An off-centre donor in a parabolic dot and a magnetic field

The confinement has ω_x = 0.1, ω_y = 0.1 and ω_z = 0.1, and B = 1 lies along z. In effective atomic units and without spin, H = ½(p + A)² + 0.005x² + 0.005y² + 0.005(z − 0.5)² − 1/r, with A = (−½y, ½x, 0). Enclose E, the lowest level with L_z = m = −2, in the 3D continuum.

Bounds, including intermediate ones, are rounded outwards (lower ones down, upper ones up). Gaps and percentages come from the printed numbers.

In this sector H = H₀ − 1/r with H₀ = ½p² + 0.13ρ² + 0.005z² − 0.005z − 0.99875, where ρ² = x² + y². Its transverse frequency is 0.5099. Its spectrum in the sector starts at E₀ = 3·0.5099 + 0.5·0.1 − 1 ≈ 0.5797.

Dropping the harmonic terms leaves the Coulomb level n = 3, so E ≥ −1/18 − 1. By the diamagnetic inequality, 0.45(p + A)² − 1/r ≥ −0.5/0.9. The rest of H is at least 0.0932, so E ≥ −0.4624. The tangent 0.13ρ² ≥ 0.9553 − 1.755/ρ² turns |m| = 2 into 0.7 and n into 1.7, so dropping the well in z, E ≥ −0.2178. Giving 0.12p² to the attraction puts its level n = 3 at −(1/18)/0.24. Then H₀ − 0.12p² starts at 1.5797·√0.76 − 1 ≥ 0.3771. Together, E ≥ 0.1456. From above, the trial function r² e^(−λr) with nℓ = 3d has ⟨H⟩ = 0.5λ² − (1/3)λ − 0.99875 + 1.57/λ², and λ = 1.4 gives E ≤ 0.3157.

To prove E ≥ ε, show that H − ε has no negative eigenvalue. For a share t of the kinetic energy, write H − ε = [t(p² + λ²)/2 − 1/r] + W. The bracket is diagonal in the Sturmians, which are Coulomb functions with the common exponent λ and ⟨1/r⟩ = 1. Its entries are tλn − 1, with n = radial nodes + ℓ + 1, so only the first few are negative. If W ≥ 0, then W ≥ WP(PWP)⁻¹PW for any projector P (Aronszajn), and with P on a few Sturmians that leaves a finite matrix. For one function φ, with w = ⟨s, Wφ⟩ on each Sturmian s, the determinant changes sign, so that one negative eigenvalue is lifted, if ⟨φ, Wφ⟩ + Σw²/(tλn − 1) < 0. Sturmians left out of a table have w = 0.

Take t = 0.21, λ = 1.5 and ε = 0.167. Then H₀ − 0.105p² starts at 1.57971·√0.79 − 1 ≥ 0.40407. That is at least ε + tλ²/2 = 0.40325, so W ≥ 0. For the single Sturmian φ with nℓ = 3d,
  Wφ = [3.555/r − 2.29075 + 0.13ρ² + 0.005z² − 0.005z]φ.
The table has each operator's element between s and φ at λ = 1. By scaling, w is their sum with the weights −2.29075/1.5 ≈ −1.5272, 0.13/1.5³ ≈ 0.038519, 0.005/1.5³ ≈ 0.0014815 and −0.005/1.5² ≈ −0.0022222, plus 3.555 for s = φ.
s (nℓ) | overlap | ρ² | z² | z | w | tλn − 1 | w²/(tλn − 1)
3d | 3 | 36 | 6 | 0 | 0.3690 | −0.055 | −2.476
4d | −√6/2 | −18√6 | −3√6 | 0 | 0.1612 | 0.26 | 0.09994
4f | 0 | 0 | 0 | 2√6 | −0.01089 | 0.26 | 4.6e-4
5d | 0 | 36√21/7 | 6√21/7 | 0 | 0.9136 | 0.575 | 1.452
5f | 0 | 0 | 0 | −√3 | 0.003849 | 0.575 | 2.6e-5
5g | 0 | −30√7/7 | 30√7/7 | 0 | −0.4200 | 0.575 | 0.3068
6d | 0 | −9√14/7 | −3√14/14 | 0 | −0.1865 | 0.89 | 0.03908
6g | 0 | 3√70/7 | −3√70/7 | 0 | 0.1328 | 0.89 | 0.01982
The last column and ⟨φ, Wφ⟩ = 0.3690 add up to −0.19 < 0. That lifts the bracket's only negative entry, so E ≥ 0.167.

Now P takes all Sturmians with n ≤ N. The upper bound is Rayleigh–Ritz's in the same shells, with its own λ, and both are checked in interval arithmetic.
N | functions | λ | t | lower | upper | gap/binding | seconds, given λ
3 | 1 | 1.6 | 0.194 | 0.169 | 0.32 | 0.38 | 0.01
4 | 3 | 2 | 0.1433 | 0.175 | 0.249 | 0.19 | 0.01
5 | 6 | 1.7 | 0.1755 | 0.1804 | 0.206 | 0.065 | 0.01
7 | 15 | 1.7 | 0.1736 | 0.1849 | 0.1898 | 0.012 | 0.02
9 | 28 | 2.5 | 0.0998 | 0.18655 | 0.18755 | 0.0025 | 0.02
12 | 55 | 2.5 | 0.09978 | 0.186969 | 0.187046 | 2.0e-4 | 0.03
16 | 105 | 2.5 | 0.09978 | 0.18699856 | 0.1870004 | 4.7e-6 | 0.09
22 | 210 | 3 | 0.07402 | 0.186999265 | 0.186999298 | 8.4e-8 | 0.3
With E₀ ≈ 0.5797058541, the binding energy obeys 0.392706556 ≤ E₀ − E ≤ 0.392706590, and relative gaps use its lower end. The earlier lower bounds fall short of the best upper one by 316% (free atom), 165% (diamagnetic inequality), 103% (tangent), 11% (shared kinetic energy) and 5.1% (one-function projection).

Keeping only the lowest angular momenta, at N = 12 and the same λ, with t searched afresh:
max ℓ | its weight in ψ at N = 22 (uncertified) | lower | upper
2 | 0.9186 | 0.1782 | 0.229
3 | 8.6e-4 | 0.1782 | 0.229
4 | 0.0715 | 0.1858 | 0.1940
5 | 2.3e-4 | 0.1858 | 0.1939
6 | 0.0077 | 0.18680 | 0.1883

The best Ritz function's moments (uncertified), with the first trial's in brackets, are ⟨1/r⟩ ≈ 0.423 (0.467), ⟨ρ²⟩ ≈ 5.29 (6.12), ⟨z²⟩ ≈ 2.25 (1.02) and ⟨z⟩ ≈ 0.101 (0).

Other levels, bounded the same way:
sector | level | lower | upper | level − E ≥ | ≤
m = 0 | 1 | −0.32099 | −0.32096 | −0.50799 | −0.50795
m = −1 | 1 | 0.06950 | 0.06951 | −0.11750 | −0.11748
m = −3 | 1 | 0.25294 | 0.25296 | 0.06594 | 0.06597

The sector's lowest level of H + gz is concave in g, and its slope is the mean ⟨z⟩. So the chords between lower bounds at ±g and E ≤ 0.186999298 enclose that mean.
g | lower at g | lower at −g | mean ≥ | ≤
0.002 | 0.187161146 | 0.186756111 | 0.080 | 0.122
0.0001 | 0.187009290 | 0.186989037 | 0.0999 | 0.1027
0.00002 | 0.187001285 | 0.186997232 | 0.0993 | 0.1033